Sharing the kinetic energy among the terms of the potential 4r^(3/2) + r⁶

In the continuum in three dimensions, H = −∇² + V(r) (ħ = 1, mass ½), with V(r) = 4r^(3/2) + r⁶. Bound the lowest level E for ℓ = 0, ℓ = 4 and ℓ = 6 by splitting H into two one-term problems. Errors, in brackets, are relative to the kinetic energy.

Bounds are rounded outwards (lower ones down, upper ones up), and the scaled levels ε are rounded down. Errors come from the printed numbers.

Give each term a share x of T = −∇². The lowest level of a sum is at least the sum of the lowest levels, which by scaling are 4^(4/7) x^(3/7) ε for 4r^(3/2) and x^(3/4) ε for r⁶. Each ε is the level for coefficients of unit size. It depends on λ, where the centrifugal term is (λ² − ¼)/r². Validated node counts bound ε from below. The best shares make ⟨T⟩ equal in the pieces' own ground states. Next, λ²/r² can have its own shares y, so that a piece's kinetic part is proportional to x(−d²/dr² − 1/(4r²)) + yλ²/r², and its own λ is λ√(y/x). The best y make the pieces agree on ⟨1/r²⟩ too. Moments are uncertified, as is a piece's slack, which is its energy in the true state minus its lowest level. Errors are measured from the middle of the true level's interval.

For ℓ = 0, λ = 0.5, and the true level has 7.0832 < E < 7.0833, ⟨T⟩ ≈ 3.88 and ⟨1/r²⟩ ≈ 4.86. With ε = 2.70809 and 4.33859, equal shares give 4.4431 + 2.5797, or E ≥ 7.022 (1.6%), and ⟨T⟩ ≈ 3.81 and 3.87. Shares 0.49 and 0.51 give 4.4048 + 2.6183, or E ≥ 7.023 (1.6%), with ⟨T⟩ ≈ 3.85 and 3.85, and ⟨1/r²⟩ ≈ 5.33 and 4.38. With both kinds of share:
term | x | y | own λ | ε | level | ⟨1/r²⟩ | share of slack
4r^(3/2) | 0.45 | 0.586 | 0.57057 | 2.82094 | 4.4239 | 4.87 | 63%
r⁶ | 0.55 | 0.414 | 0.43380 | 4.09579 | 2.6158 | 4.87 | 37%
This sums to E ≥ 7.039 (1.1%), so y removes 27% of the error. The radial function exp(−½(r/b)²) has ⟨H⟩ ≈ 1.5/b² + 5.11383b^(3/2) + 13.125b⁶. At b = 0.615 that is 3.9659 + 2.4664 + 0.7101, so E ≤ 7.143 (1.5%). The radial function exp(−½(r/b)^2.3) has ⟨H⟩ ≈ 1.87443/b² + 4.38166b^(3/2) + 6.00453b⁶. At b = 0.693 that is 3.9030 + 2.5278 + 0.6651, so E ≤ 7.096 (0.33%).

For ℓ = 4, λ = 4.5, and the true level has 30.6236 < E < 30.6237, ⟨T⟩ ≈ 19.9 and ⟨1/r²⟩ ≈ 0.766. With ε = 8.45069 and 25.0415, equal shares give 13.86 + 14.89, or E ≥ 28.7 (9.7%), and ⟨T⟩ ≈ 11.9 and 22.3. Shares 0.203 and 0.797 give 9.4219 + 21.1229, or E ≥ 30.544 (0.40%), with ⟨T⟩ ≈ 19.9 and 19.9, and ⟨1/r²⟩ ≈ 0.813 and 0.754. With both kinds of share:
term | x | y | own λ | ε | level | ⟨1/r²⟩
4r^(3/2) | 0.12 | 0.228 | 6.2028 | 10.6732 | 9.4993 | 0.766
r⁶ | 0.88 | 0.772 | 4.2148 | 23.234 | 21.1099 | 0.767
This sums to E ≥ 30.609 (0.074%), so y removes 82% of the error. The radial function r⁴ exp(−½(r/b)^2.6) has ⟨H⟩ ≈ 10.2954/b² + 8.9337b^(3/2) + 38.1914b⁶. At b = 0.719 that is 19.9152 + 5.4466 + 5.2764, so E ≤ 30.639 (0.077%).

For ℓ = 6, λ = 6.5, and the true level has 45.33258 < E < 45.33259, ⟨T⟩ ≈ 30.4 and ⟨1/r²⟩ ≈ 0.600. With ε = 11.0528 and 38.8958, equal shares give 18.13 + 23.13, or E ≥ 41.2 (14%), and ⟨T⟩ ≈ 15.5 and 34.7. Shares 0.154 and 0.846 give 10.94715 + 34.31077, or E ≥ 45.257 (0.25%), with ⟨T⟩ ≈ 30.5 and 30.4, and ⟨1/r²⟩ ≈ 0.630 and 0.595. With both kinds of share:
term | x | y | own λ | ε | level | ⟨1/r²⟩
4r^(3/2) | 0.087 | 0.169 | 9.0594 | 14.2417 | 11.04344 | 0.601
r⁶ | 0.913 | 0.831 | 6.2012 | 36.7015 | 34.27969 | 0.600
This sums to E ≥ 45.3231 (0.031%), so y removes 87% of the error. The radial function r⁶ exp(−½(r/b)^2.7) has ⟨H⟩ ≈ 16.2433/b² + 10.1436b^(3/2) + 56.4263b⁶. At b = 0.73 that is 30.4810 + 6.3267 + 8.5392, so E ≤ 45.347 (0.047%).